A Delsarte–Yudin test of the axes through an extended cyclic code of length 24 and dimension 12 over GF(2) as a ground state of 1/r⁴ on ℝP²³

N = 2048 undirected axes in ℝ²⁴ act as classical particles. Two at an angle θ have the distance r = sin θ. The energy E sums 1/r⁴ over all 2096128 pairs, and E₀ is its minimum. The candidate is the axes through the sequences of length 23 over GF(2) that obey the linear recurrence with characteristic polynomial z¹² + z¹¹ + z¹⁰ + z⁹ + z⁸ + z⁵ + z² + 1, each followed by its sum, with each symbol replaced by ±1 and the whole vector normalized.

Bounds are rounded outwards (lower ones down, upper ones up). Unlike other decimals, differences from a bound (also as percentages) use its printed value.

Words that differ in w places have the inner product 1 − (1/12)w. The code is linear, and listing it gives each word's partners as 759 at w = 8, 2576 at w = 12, 759 at w = 16, 1 at w = 24. Opposite points share an axis, so the counts at ± each inner product are added and halved.

With t = cos²θ, a pair has f(t) = 1/(1 − t)². The zonal polynomials of ℝP²³ are P₁ = (24t − 1)/23, P₂ = (728t² − 156t + 3)/575, P₃ = (1792t³ − 840t² + 84t − 1)/1035, … Decimals are calculated from unrounded values, and then rounded.
t | partners n | f | P₁ | P₂ | P₃
0 | 1288 | 1 | −1/23 | 3/575 | −1/1035
1/9 | 759 | 81/64 | 5/69 | −433/46575 | 307/754515
So E/N = ½ Σ n f = 143911/128. The candidate's structure factors S_k = 1 + Σ n P_k are S₁ = 0, S₂ = 448/675, S₃ = 704/10935, so it's a 1-design. Any configuration's S_k are sums of squares, and for h = Σ c_k P_k,
2E/N = 2048c₀ − h(1) + Σ n (f − h) + Σ_(k≥1) c_k S_k.
A bound needs h ≤ f and c₁, c₂, … ≥ 0.

Interpolating f at its own 0, 1/9, 1/9 gives Newton coefficients 1, 153/64, 1053/256, and h = 4507/4096 + (77349/28672) P₁ + (46575/14336) P₂. It proves E₀/N ≥ 1123.22, and misses the candidate by (c₂S₂)/2 ≈ 1.08.

In an ideal 2-design, the 2047 partners would have Σt = 253/3, Σt² = 115/13. Radau quadrature puts them at 0 and the root of 143t − 15, that is at 0, 0.1049, with weights 1243.02, 803.98. Let h touch f nearby. The divided differences of f at 0, 1/10, 1/10 are
order 0: 1, 100/81, 100/81
order 1: 190/81, 2000/729
order 2: 2900/729
Newton's products expand as
t = 1/24 + (23/24) P₁
t(t − 1/10) = 1/1560 + (23/210) P₁ + (575/728) P₂
So h = 125129/113724 + (164335/61236) P₁ + (416875/132678) P₂. The slack f − h = (100/729)t(t − 1/10)²(38 − 29t)/(1 − t)² is nonnegative on [0, 1). Hence E₀/N ≥ (2048c₀ − h(1))/2 = (2048 × 125129/113724 − 187/27)/2, and
1123.23 ≤ E₀/N ≤ 1124.31.

These bounds differ by 1.08, which is 25% of the 4.37 saved over random positions. Of the slack, 2.9% comes from t = 1/9 and 97.1% from S₂.

Lower degrees give 1113 (degree 1, contacts at 0.041).